Quantum Max Cut on a graph with 6 vertices and 11 edges

On 6 qubits, hᵢⱼ = (1 − SWAPᵢⱼ)/2 projects on a singlet. Bound the top eigenvalue λ of Σ hᵢⱼ over the 11 edges 1–2, 2–3, 2–4, 2–5, 2–6, 3–4, 3–5, 3–6, 4–5, 4–6, 5–6.

Bounds are rounded outwards (lower ones down, upper ones up). Percentages come from the printed bounds, and the share of λ that the matching achieves is rounded down.

Any state's score bounds λ from below. A maximum cut, {1,4,5,6} | {2,3}, misses 2–3, 4–5, 4–6, 5–6, and scores 7/2 as a product state. Singlets on the matching 1–2, 3–5, 4–6 leave 1/4 on the other edges, and score 3 + 8/4 = 5.

From above, a star of d edges has Σh ≤ (d+1)/2, so the positive parts of 2⟨h⟩ − 1 form a fractional matching. Its dual, yᵢ + yⱼ ≥ 1 with y = 1/2 on every vertex, gives λ ≤ (11 + 3)/2 = 7.

Squares of Hermitian operators are nonnegative, and expand by h² = h and {hᵢⱼ, hᵢₖ} = (hᵢⱼ + hᵢₖ − hⱼₖ)/2. Images are under the 24 symmetries generated by (5 6), (3 4) and (4 5).
  (8 − 5h₁₂ − 2(h₂₃ + h₂₄ + h₂₅ + h₂₆))² = 64 − 35h₁₂ − 17(h₂₃ + h₂₄ + h₂₅ + h₂₆) − 5(h₁₃ + h₁₄ + h₁₅ + h₁₆) − 2(h₃₄ + h₃₅ + h₃₆ + h₄₅ + h₄₆ + h₅₆), weight 8
  (5 − 2h₂₃ − 3(h₃₄ + h₃₅ + h₃₆))² = 25 − 7h₂₃ − 9(h₃₄ + h₃₅ + h₃₆) − 3(h₂₄ + h₂₅ + h₂₆) − 4.5(h₄₅ + h₄₆ + h₅₆), weight 11, 4 images
The weighted sum is ≥ 0, with constant 8×64 + 4×11×25 = 1612. Dropping non-edges, each coefficient of −h should reach 313:
  1–2: 8×35 = 280, short by 33
  2–3, 2–4, 2–5, 2–6: 8×17 + 11×7 + 3×11×3 = 312, short by 1 each
  3–4, 3–5, 3–6, 4–5, 4–6, 5–6: 8×2 + 2×11×9 + 2×11×4.5 = 313
Since h ≤ 1, λ ≤ (1612 + 37)/313 < 5.2684.

Diagonalization certifies 4.99999 ≤ λ ≤ 5.00001. Measured from the lower end, the stars are 40% off and these squares 5.4%. At level k of a hierarchy, a semidefinite program finds the best sum of squares of degree-k polynomials in Paulis or swaps:
  Pauli level 1 (4 moments): λ ≤ 5.3751, 7.5% off
  swap level 1 (9 moments): λ ≤ 5.00001, <0.001% off
  Pauli level 2 (9 moments): λ ≤ 5.00001, <0.001% off
  swap level 2 (11 moments, 0.1 s): λ ≤ 5.00001, <0.001% off

Total spin 3 scores 0. For each lower total spin S, the top eigenvalue, and its bound from swap level 1 with ⟨hS²⟩ = S(S+1)⟨h⟩ imposed:
  S = 2, irrep [5,1], dimension 6 − 1 = 5: 3; bound 3.001
  S = 1, irrep [4,2], dimension 15 − 6 = 9: 4.5; bound 4.501
  S = 0, irrep [3,3], dimension 20 − 15 = 5: 5; bound 5.001
Only S = 0 has a bound reaching λ.

By the printed squares alone, the matching achieves 5/5.2684 ≥ 94.9% of λ.